The order of the low levels of BeH₄⁶⁺ (twisted bow tie, R = 1.5 bohr)

Two electrons move in the continuum around fixed nuclei: the equilateral triangles Be–H(1)–H(2) and Be–H(3)–H(4), of side R, point in opposite directions from Be, in perpendicular planes, where R = 1.5. In atomic units Ĥ = h₁ + h₂ + 1/r₁₂, with h = −∇²/2 − 4/r_Be − 1/r_H(1) − 1/r_H(2) − 1/r_H(3) − 1/r_H(4). Energies omit the nuclear repulsion, 2·1/1.5 + 4·4/1.5 + 4·1/2.8062 ≈ 13.425. The point group is D2d, with Be at (0, 0, 0) and H(1) at (0.53, −0.53, 1.30) and the others placed by symmetry. Levels are numbered 1¹A₁, 2¹A₁, … in each sector. How much of their order can be proved?

Bounds are rounded outwards (lower ones down, upper ones up). Gaps come from the printed numbers.

The states of h below −1.46 are counted by the eigenvalues above 1 of its Birman–Schwinger kernel. Expanding that in 1925 Sturmians, with a bound on the rest, shows that eigenvalue number 31 is at most 0.963, so there are only 30: 7×a₁ + 6×b₂ + 7×e + 2×b₁ + a₂. Gaussian orbitals |i⟩ approximate those, and 2×e + 2×b₂ + 2×a₁ more allow for correlation. Bounds on their residuals prove h ≥ Σ eᵢ|i⟩⟨i| − 1.46(1 − P), where P projects on all 38. These are the main ones used below, with their radius about the centre of charge, their mean inverse distance from each kind of centre (which shows where they sit) and their e:

orbital | √⟨r²⟩ | ⟨1/r_Be⟩ | ⟨1/r_H(1)⟩ | e
1a₁ | 0.433 | 4.00 | 0.67 | −10.669
1b₂ | 1.26 | 1.02 | 0.77 | −4.968
2a₁ | 1.43 | 1.09 | 0.73 | −4.655
1e | 1.21 | 1.09 | 0.64 | −4.452
2e | 1.7 | 0.69 | 0.69 | −3.200
3a₁ | 1.7 | 0.75 | 0.62 | −3.158
2b₂ | 2.0 | 0.78 | 0.60 | −2.871
3b₂ | 2.0 | 0.63 | 0.50 | −2.696
1b₁ | 1.9 | 0.63 | 0.50 | −2.687
3e | 2.3 | 0.66 | 0.48 | −2.518
4a₁ | 2.6 | 0.65 | 0.45 | −2.472

Without repulsion a configuration has its bare energy, the sum of its e. A state with an electron outside P is only known to lie above −10.669 − 1.46 = −12.129, a ceiling on every bound from these orbitals. Bazley's projection restores part of the repulsion: by Cauchy–Schwarz, 1/r₁₂ is at least the operator that is (Q r₁₂ Q)⁻¹ on a set Q of configurations and 0 elsewhere, so that replacement lowers every level. Here Q holds all 1444 products, and the true Ĥ in the same space gives upper bounds (41 s). Each gap is relative to the level's distance below the one-electron ion at −10.668.

level | leading configuration (uncertified) | its bare energy | lower | upper | gap
1¹A₁ | (1a₁)² 98% | −10.669 − 10.669 = −21.338 | −19.201 | −18.979 | 2.7%
1³B₂ | 1a₁ 1b₂ 98% | −10.669 − 4.968 = −15.637 | −14.770 | −14.753 | 0.42%
1¹B₂ | 1a₁ 1b₂ 96% | −10.669 − 4.968 = −15.637 | −14.699 | −14.663 | 0.90%
1³A₁ | 1a₁ 2a₁ 98% | −10.669 − 4.655 = −15.324 | −14.553 | −14.539 | 0.36%
2¹A₁ | 1a₁ 2a₁ 95% | −10.669 − 4.655 = −15.324 | −14.431 | −14.371 | 1.6%
1³E | 1a₁ 1e 97% | −10.669 − 4.452 = −15.121 | −14.221 | −14.199 | 0.62%
1¹E | 1a₁ 1e 94% | −10.669 − 4.452 = −15.121 | −14.145 | −14.097 | 1.4%
2³E | 1a₁ 2e 97% | −10.669 − 3.200 = −13.869 | −13.236 | −13.212 | 0.94%
2¹E | 1a₁ 2e 96% | −10.669 − 3.200 = −13.869 | −13.227 | −13.197 | 1.2%
2³A₁ | 1a₁ 3a₁ 97% | −10.669 − 3.158 = −13.827 | −13.185 | −13.164 | 0.84%
3¹A₁ | 1a₁ 3a₁ 94% | −10.669 − 3.158 = −13.827 | −13.163 | −13.130 | 1.3%
2³B₂ | 1a₁ 2b₂ 93% | −10.669 − 2.871 = −13.540 | −12.899 | −12.872 | 1.2%
2¹B₂ | 1a₁ 2b₂ 76% | −10.669 − 2.871 = −13.540 | −12.855 | −12.806 | 2.3%
3³B₂ | 1a₁ 3b₂ 96% | −10.669 − 2.696 = −13.365 | −12.805 | −12.772 | 1.6%
3¹B₂ | 1a₁ 3b₂ 80% | −10.669 − 2.696 = −13.365 | −12.795 | −12.755 | 1.9%
1³B₁ | 1a₁ 1b₁ 97% | −10.669 − 2.687 = −13.356 | −12.792 | −12.757 | 1.7%
1¹B₁ | 1a₁ 1b₁ 96% | −10.669 − 2.687 = −13.356 | −12.791 | −12.753 | 1.8%
3³A₁ | 1a₁ 4a₁ 95% | −10.669 − 2.472 = −13.141 | −12.656 | −12.638 | 0.91%
3³E | 1a₁ 3e 92% | −10.669 − 2.518 = −13.187 | −12.632 | −12.607 | 1.3%
4¹A₁ | 1a₁ 4a₁ 87% | −10.669 − 2.472 = −13.141 | −12.610 | −12.564 | 2.4%
3¹E | 1a₁ 3e 86% | −10.669 − 2.518 = −13.187 | −12.594 | −12.548 | 2.4%

The same calculation puts every other level at −12.310 or above, so exactly 8·1 + 3·2 + 7·3 + 3·6 = 53 states lie lower, counting each level's spin and spatial degeneracy. The proved order is 1¹A₁ < 1³B₂ < 1¹B₂ < 1³A₁ < 2¹A₁ < 1³E < 1¹E < {2³E, 2¹E} < 2³A₁ < 3¹A₁ < 2³B₂ < 2¹B₂ < {3³B₂, 3¹B₂, 1³B₁, 1¹B₁} < 3³A₁ < {3³E, 4¹A₁, 3¹E}, with chains of overlapping enclosures in braces. Within braces, 3³E lies below 3¹E. Repulsion puts 3³A₁ below 3¹E, although 1a₁ 4a₁ starts 0.046 above 1a₁ 3e.

Separate Temple–Lehmann bounds with correlated Gaussians narrow 1¹A₁ to [−18.9927699, −18.9927597], 1³B₂ to [−14.755758, −14.755598], 1¹B₂ to [−14.668257, −14.668061] and 2¹A₁ to [−14.3822, −14.3810].

Where one configuration makes up at least half of both a triplet and a singlet of the same symmetry, the best of these enclosures test Hund's rule. The means are those of the pure configuration in each spin:

configuration | levels | ⟨r₁₂⟩ | ⟨1/r₁₂⟩ | singlet − triplet | lower level
1a₁ 1b₂ | 1³B₂, 1¹B₂ | 1.27, 1.20 | 0.924, 1.06 | [0.087341, 0.087697] | triplet
1a₁ 2a₁ | 1³A₁, 2¹A₁ | 1.42, 1.39 | 0.809, 1.01 | [0.1568, 0.1720] | triplet
1a₁ 1e | 1³E, 1¹E | 1.23, 1.15 | 0.971, 1.13 | [0.054, 0.124] | triplet
1a₁ 2e | 2³E, 2¹E | 1.70, 1.70 | 0.674, 0.694 | [−0.015, 0.039] | undecided
1a₁ 3a₁ | 2³A₁, 3¹A₁ | 1.69, 1.68 | 0.685, 0.730 | [0.001, 0.055] | triplet
1a₁ 2b₂ | 2³B₂, 2¹B₂ | 1.90, 1.87 | 0.698, 0.800 | [0.017, 0.093] | triplet
1a₁ 3b₂ | 3³B₂, 3¹B₂ | 1.90, 1.89 | 0.617, 0.633 | [−0.023, 0.050] | undecided
1a₁ 1b₁ | 1³B₁, 1¹B₁ | 1.85, 1.84 | 0.624, 0.631 | [−0.034, 0.039] | undecided
1a₁ 4a₁ | 3³A₁, 4¹A₁ | 2.43, 2.42 | 0.520, 0.601 | [0.028, 0.092] | triplet
1a₁ 3e | 3³E, 3¹E | 2.17, 2.15 | 0.601, 0.674 | [0.013, 0.084] | triplet